A donor with three different masses

The masses along x, y and z are 1, 4 and 10. In effective atomic units H = ½p_x² + 0.125p_y² + 0.05p_z² − 1/r. Enclose E, the lowest level with even parity under x → −x, even parity under y → −y and odd parity under z → −z, in the 3D continuum.

Bounds are rounded outwards (lower ones down, upper ones up). Gaps and percentages come from the printed numbers.

Lowering every inverse mass to 0.1 leaves a Coulomb level with n = 2, so E ≥ −1/(2·0.1·2²) ≥ −1.2500. The kinetic energy contains 0.05(p_x² + p_y² + p_z²) and 0.075(p_x² + p_y²). Each can take part of the charge, as a Coulomb problem in 3 and 2 dimensions with n ≥ 2 and 1/2. Shares in the ratio 0.4 : 0.0375 give E ≥ −1/0.875 ≥ −1.1429. From above, the trial function r e^(−λr) with nℓ, abs(m) = 2p, 0 has ⟨H⟩ = 0.155λ² − 0.5λ, and λ = 1.6 gives E ≤ −0.4032.

To prove E ≥ ε, show that H − ε has no negative eigenvalue. For a share t of the kinetic energy, write H − ε = [t(p² + λ²)/2 − 1/r] + W. The bracket is diagonal in the Sturmians, which are Coulomb functions with the common exponent λ and ⟨1/r⟩ = 1. Its entries are tλn − 1, with n = radial nodes + ℓ + 1, so only the first few are negative. W is a sum of squares ‖Xψ‖². Projecting each Xψ on a few Sturmians can only lower it, and leaves a finite matrix (Bazley–Fox).

Take t = 0.1, λ = 3.8 and ε = −0.7221, so that W = 0.45p_x² + 0.075p_y² + 0.0001. Drop the last term, which is positive. Let c₁ to c₈ be ψ's coefficients on (nℓ, abs(m)) = (2p, 0), (3p, 0), (4p, 0), (4f, 2), (4f, 0), (5p, 0), (5f, 2), (5f, 0). The bracket is nonnegative on all others, and on these it gives
  −0.24c₁² + 0.14c₂² + 0.52c₃² + 0.52c₄² + 0.52c₅² + 0.9c₆² + 0.9c₇² + 0.9c₈².
Projected on n ≤ 4, the term in p_x² adds
  0.6514(c₁ + (3/8)c₂ − (√10/10)c₃ − (√6/2)c₄ + (3√10/10)c₅ − (3√5/40)c₆ − (√3/4)c₇ + (3√5/20)c₈)²
  + 0.6413(c₂ − (√5/5)c₆ − (2√3/3)c₇ + (2√5/5)c₈)².
The term in p_y² adds
  0.1086(c₁ + (3/8)c₂ − (√10/10)c₃ + (√6/2)c₄ + (3√10/10)c₅ − (3√5/40)c₆ + (√3/4)c₇ + (3√5/20)c₈)²
  + 0.1069(c₂ − (√5/5)c₆ + (2√3/3)c₇ + (2√5/5)c₈)².
The sum has the diagonal 0.520, 0.995, 0.596, 1.66, 1.20, 1.07, 2.04, 1.58. Eliminating c₈ down to c₁ gives the pivots 1.58, 1.79, 0.979, 1.15, 1.29, 0.546, 0.492, 0.0028. With no negative pivots, E ≥ −0.7221.

Now every square is projected on n ≤ N + 1 and ℓ ≤ max ℓ + 1. The upper bound is Rayleigh–Ritz's on n ≤ N, with its own λ, and both are checked in interval arithmetic.
N | max ℓ | functions | λ | t | lower | upper | gap/binding | seconds, given λ
2 | 1 | 1 | 4 | 0.092 | −0.74 | −0.40 | 0.60 | 0.02
3 | 2 | 2 | 3.5 | 0.099 | −0.73 | −0.40 | 0.59 | 0.03
4 | 3 | 5 | 3.5 | 0.097 | −0.601 | −0.519 | 0.15 | 0.02
6 | 5 | 14 | 3.5 | 0.093 | −0.5719 | −0.551 | 0.037 | 0.02
8 | 7 | 30 | 4 | 0.07 | −0.5652 | −0.5597 | 0.0098 | 0.02
11 | 10 | 70 | 4 | 0.07 | −0.56325 | −0.56182 | 0.0025 | 0.03
15 | 11 | 154 | 5 | 0.045 | −0.56271 | −0.56246 | 4.4e-4 | 0.06
21 | 13 | 336 | 5 | 0.045 | −0.562607 | −0.562566 | 7.3e-5 | 0.2
29 | 16 | 672 | 6 | 0.031 | −0.5625912 | −0.5625831 | 1.4e-5 | 0.9
The binding energy obeys 0.5625831 ≤ −E ≤ 0.5625912, and relative gaps use its lower end. The earlier lower bounds fall short of the best upper one by 122% (heaviest mass), 103% (split charge) and 28% (the worked projection).

At N = 15 and ε = −0.56271, W = 0.4775p_x² + 0.1025p_y² + 0.0275p_z² + 0.00021. Without the term in p_x², the bound is −1.16; without p_y², the bound is −0.75; without p_z², the bound is −0.80.

Keeping only the lowest angular momenta, at N = 15 and the same λ, with t searched afresh:
max ℓ | its weight in ψ at N = 29 (uncertified) | lower | upper
1 | 0.8246 | −0.77 | −0.40
3 | 0.1461 | −0.603 | −0.522
5 | 0.0242 | −0.5704 | −0.5534
7 | 0.0042 | −0.5642 | −0.5605
9 | 7.5e-4 | −0.56294 | −0.56214

The best Ritz function's moments (uncertified), with the first trial's in brackets, are ⟨1/r⟩ ≈ 1.13 (0.800), ⟨x²⟩ ≈ 0.849 (0.586), ⟨y²⟩ ≈ 0.316 (0.586), ⟨z²⟩ ≈ 0.509 (1.76), ⟨p_x²⟩ ≈ 0.373 (0.512), ⟨p_y²⟩ ≈ 0.954 (0.512) and ⟨p_z²⟩ ≈ 5.13 (1.54).

Varying the mass along z:
mass along z | binding at least | at most
3 | 0.30527 | 0.30528
7 | 0.47552 | 0.47553
10 | 0.56258 | 0.56260
14 | 0.65273 | 0.65292

The sector's lowest level of H + gp_z² is concave in g, and its slope is the mean ⟨p_z²⟩. So the chords between lower bounds at ±g and E ≤ −0.5625831 enclose that mean.
g | lower at g | lower at −g | mean ≥ | ≤
0.01 | −0.5169571 | −0.6215967 | 4.5 | 6.0
0.002 | −0.5525769 | −0.5731286 | 5.00 | 5.28
0.0002 | −0.5615670 | −0.5636206 | 5.08 | 5.19